Choosing moments to bound the energy of a C₁₂H₁₂ hydrocarbon with one square in the Pariser–Parr–Pople model

The molecule is C₁₂H₁₂, with the SMILES C=CC1=CC(=C)C1=C(C=C)C=C. Its 12 carbons, numbered in that order, have one π orbital each, and the 12 bonds are 1–2–3–4–5–6, 7–8–9–10, 11–12, 3–7, 5–7 and 8–11. The Hamiltonian is H = −t Σ hᵢⱼ + U Σ nᵢ↑nᵢ↓ + Σ Vᵢⱼ(nᵢ − 1)(nⱼ − 1), where hᵢⱼ = Σσ (c†ᵢσ cⱼσ + h.c.) hops along a bond. Here t = 2.4 eV and U = 11.26 eV. The geometry is idealized as flat, with bonds of 1.4 Å, regular rings, radial bonds from the rings and 120° angles in the chains; 1–2–3–7, 3–7–8–9, 7–8–9–10 and 7–8–11–12 are trans. The last sum has each pair of atoms once. At r Å apart, Vᵢⱼ is Ohno's form U/√(1 + (Ur/14.4)²) rounded to 0.01 eV, which at the shortest distances gives 7.59 eV at 1.40 Å, 6.11 eV at 1.98 Å and 5.25 eV at 2.425 Å.

E₀ is the lowest energy of this finite lattice model with 12 π electrons. Which of 10 families of constraints raise a lower bound on it most?

Bounds are rounded outwards (lower ones down, upper ones up), and in the table of candidates, shares between 1.5% and 2% are rounded down. Unless stated otherwise, gaps and percentages come from the printed numbers.

The Hückel levels are ±5.832, ±4.201, ±3.061, ±2.400, ±1.280 and ±0.829 eV, so 12 free electrons close a shell below a gap of 1.658 eV, at a total of −35.21 eV. With the interaction, the best determinant found, which breaks spin symmetry with |n↑ − n↓| up to 0.57, gives E₀ ≤ −22.949 eV, and a Lanczos vector of spin 0 over 853,776 determinants gives E₀ ≤ −24.892 eV. Their difference, 1.943 eV, serves as the correlation energy.

A ground state makes the matrix ⟨A†B⟩ positive semidefinite for A, B in any list of operators, and has ⟨A†(Σnᵢ − 12)⟩ = 0, so the least ⟨H⟩ under these conditions is a lower bound. The first list has 1, cᵢσ, nᵢ, nᵢ↑nᵢ↓, cᵢ↑cᵢ↓, the spins Sᵢ and their adjoints. Averaging over spin rotations and particle–hole conjugation leaves 312 unknown moments, and the bound is −35.208 eV, which up to rounding is no better than dropping the interaction. No state has the optimal moments found. They make atom 5 empty, single and double with probabilities p₀ = 0.000, p₁ = 1.000 and p₂ = 0.000, for which Cauchy–Schwarz limits √(⟨h₄₅⟩² + ⟨h₅₆⟩² + ⟨h₅₇⟩²) to √(8p₁)(√p₀ + √p₂) = 0.00, yet they have √(0.821² + 1.679² + 0.670²) = 1.99.

At atom 3 the equations of motion are
  [c₃↑, H] = −2.4c₂↑ − 2.4c₄↑ − 2.4c₇↑ + 11.26n₃↓c₃↑ + φc₃↑,
  [n₃↓c₃↑, H] = 11.26n₃↓c₃↑ + φn₃↓c₃↑ − 2.4(n₃↓c₂↑ − S⁻₃c₂↓ + c†₂↓c₃↑c₃↓) − 2.4(n₃↓c₄↑ − S⁻₃c₄↓ + c†₄↓c₃↑c₃↓) − 2.4(n₃↓c₇↑ − S⁻₃c₇↓ + c†₇↓c₃↑c₃↓),
where φ = 7.59(n₂ − 1) + 7.59(n₄ − 1) + 7.59(n₇ − 1) + 6.11(n₅ − 1) + … is the potential of the other atoms.
They suggest some of these 10 candidates, each taken together with adjoints, spin-rotated images and i ↔ j:
- Hubbard operators: nᵢ↓cᵢ↑ on the 12 atoms
- bond hops: c†ᵢσ cⱼσ′ on the 12 bonds
- bond pairs: cᵢσ cⱼσ′ on the 12 bonds
- spin-dressed electrons: Sᶻᵢcⱼ↑ + S⁻ᵢcⱼ↓ on the 12 bonds
- charge-dressed electrons: nᵢcⱼ↑ on the 12 bonds
- spin-3/2 operators: S⁺ᵢcⱼ↓ on the 12 bonds
- electron triples: cᵢ↑cᵢ↓cⱼ↑ on the 12 bonds
- distant spin dressings: Sᶻᵢcₖ↑ + S⁻ᵢcₖ↓ on the 14 pairs i, k two bonds apart
- distant pair dressings: c†ₖ↓cᵢ↑cᵢ↓ on the 14 pairs i, k two bonds apart
- three-site density matrices: ρ ⪰ 0 on the 16 connected triples

Each round tries every candidate left. The table gives the share of the remaining gap that it closes, and the best is kept. A row ends when its family is kept. We stop after six rounds. Figures for sets whose bounds aren't printed use unrounded values.

candidate | round 1 | round 2 | round 3 | round 4 | round 5 | round 6
Hubbard operators | 59% | 21% | 21% | 11% | 27%
bond hops | 78%
bond pairs | 35% | 12% | 4% | 3% | 4% | 0.3%
spin-dressed electrons | 0% | 23% | 37%
charge-dressed electrons | 47% | 14% | 7% | 15%
spin-3/2 operators | 0% | 1% | 1.5% | 0.2% | 0% | 0%
electron triples | 0% | 10% | 7% | 5% | 1% | <0.1%
distant spin dressings | 0% | 3% | 10% | 7% | 14% | 17%
distant pair dressings | 0% | 0% | 1% | 5% | 7% | 4%
three-site density matrices | 60% | 24%

round | added | moments | largest block | seconds for the kept set | E₀ ≥ | gap/correlation energy
1 | bond hops | 678 | 25 | 0.6 | −27.112 | 114%
2 | three-site density matrices | 1182 | 25 | 2.7 | −26.584 | 87%
3 | spin-dressed electrons | 1370 | 36 | 3.1 | −25.955 | 55%
4 | charge-dressed electrons | 1758 | 60 | 4.6 | −25.795 | 46%
5 | Hubbard operators | 1990 | 72 | 7.3 | −25.552 | 34%
6 | distant spin dressings | 2881 | 100 | 19 | −25.440 | 28%

The spin-dressed electrons work together with the bond hops: they raise the bound by under 0.001 eV in round 1, but by 0.516 eV in round 2. Once the bond hops are in, the gain from three-site density matrices falls from 6.176 eV to 0.528 eV. Leaving one family out of the final set multiplies its gap by 2.8 (bond hops), 1.24 (three-site density matrices), 1.46 (spin-dressed electrons), 1.54 (charge-dressed electrons), 1.42 (Hubbard operators) and 1.20 (distant spin dressings).

Here are some uncertified moments of the optima found, beside the trial state's. Some spin correlations are left out.

moment | round 1 | round 2 | round 6 | trial state
⟨n₁↑n₁↓⟩ | 0.144 | 0.149 | 0.152 | 0.156
⟨n₂↑n₂↓⟩ | 0.176 | 0.182 | 0.182 | 0.182
⟨n₃↑n₃↓⟩ | 0.146 | 0.171 | 0.191 | 0.190
⟨n₄↑n₄↓⟩ | 0.105 | 0.137 | 0.155 | 0.163
⟨n₅↑n₅↓⟩ | 0.162 | 0.182 | 0.192 | 0.191
⟨h₁₂⟩ | 1.617 | 1.590 | 1.647 | 1.701
⟨h₂₃⟩ | 0.928 | 0.962 | 0.850 | 0.770
⟨h₃₄⟩ | 1.177 | 1.205 | 1.264 | 1.365
⟨h₃₇⟩ | 0.936 | 0.915 | 0.785 | 0.704
⟨h₄₅⟩ | 0.916 | 0.889 | 0.756 | 0.711
⟨S₁·S₂⟩ | – | −0.386 | −0.410 | −0.427
⟨S₂·S₃⟩ | – | −0.172 | −0.120 | −0.096
⟨S₃·S₄⟩ | – | −0.291 | −0.263 | −0.295
⟨S₃·S₇⟩ | – | −0.185 | −0.105 | −0.086

The mean occupations per one-electron orbital, each rounded on its own, are:

level | round 1 | round 2 | round 6 | trial state
−5.832 | 1.984 | 1.987 | 1.978 | 1.976
−4.201 | 1.974 | 1.975 | 1.962 | 1.953
−3.061 | 1.972 | 1.969 | 1.940 | 1.933
−2.400 | 1.933 | 1.932 | 1.930 | 1.931
−1.280 | 1.947 | 1.947 | 1.851 | 1.847
−0.829 | 1.940 | 1.939 | 1.781 | 1.783
0.829 | 0.060 | 0.061 | 0.219 | 0.217
1.280 | 0.053 | 0.053 | 0.149 | 0.153
2.400 | 0.067 | 0.068 | 0.070 | 0.069
3.061 | 0.028 | 0.031 | 0.060 | 0.067
4.201 | 0.026 | 0.025 | 0.038 | 0.047
5.832 | 0.016 | 0.013 | 0.022 | 0.024

With the multipliers checked in interval arithmetic, the families kept give −25.440 ≤ E₀ ≤ −24.892 eV. For the plain Hubbard model on the same graph, in units of t, here is the bracket with the first list and Hubbard operators, and the share of it that one more family closes.

model | Hubbard, U = 1t | Hubbard, U = 2t | Hubbard, U = 4t
E₀ ≤ | −11.942 | −9.745 | −6.720
E₀ ≥ | −12.115 | −10.257 | −7.741
bond hops | 0% | 2% | 4%
bond pairs | 0% | 0% | 0%
spin-dressed electrons | 55% | 57% | 57%
charge-dressed electrons | 23% | 19% | 17%
spin-3/2 operators | 0% | 0% | 0%
electron triples | 0% | 0% | 0%
distant spin dressings | 43% | 40% | 33%
distant pair dressings | 13% | 8% | 3%
three-site density matrices | 14% | 22% | 30%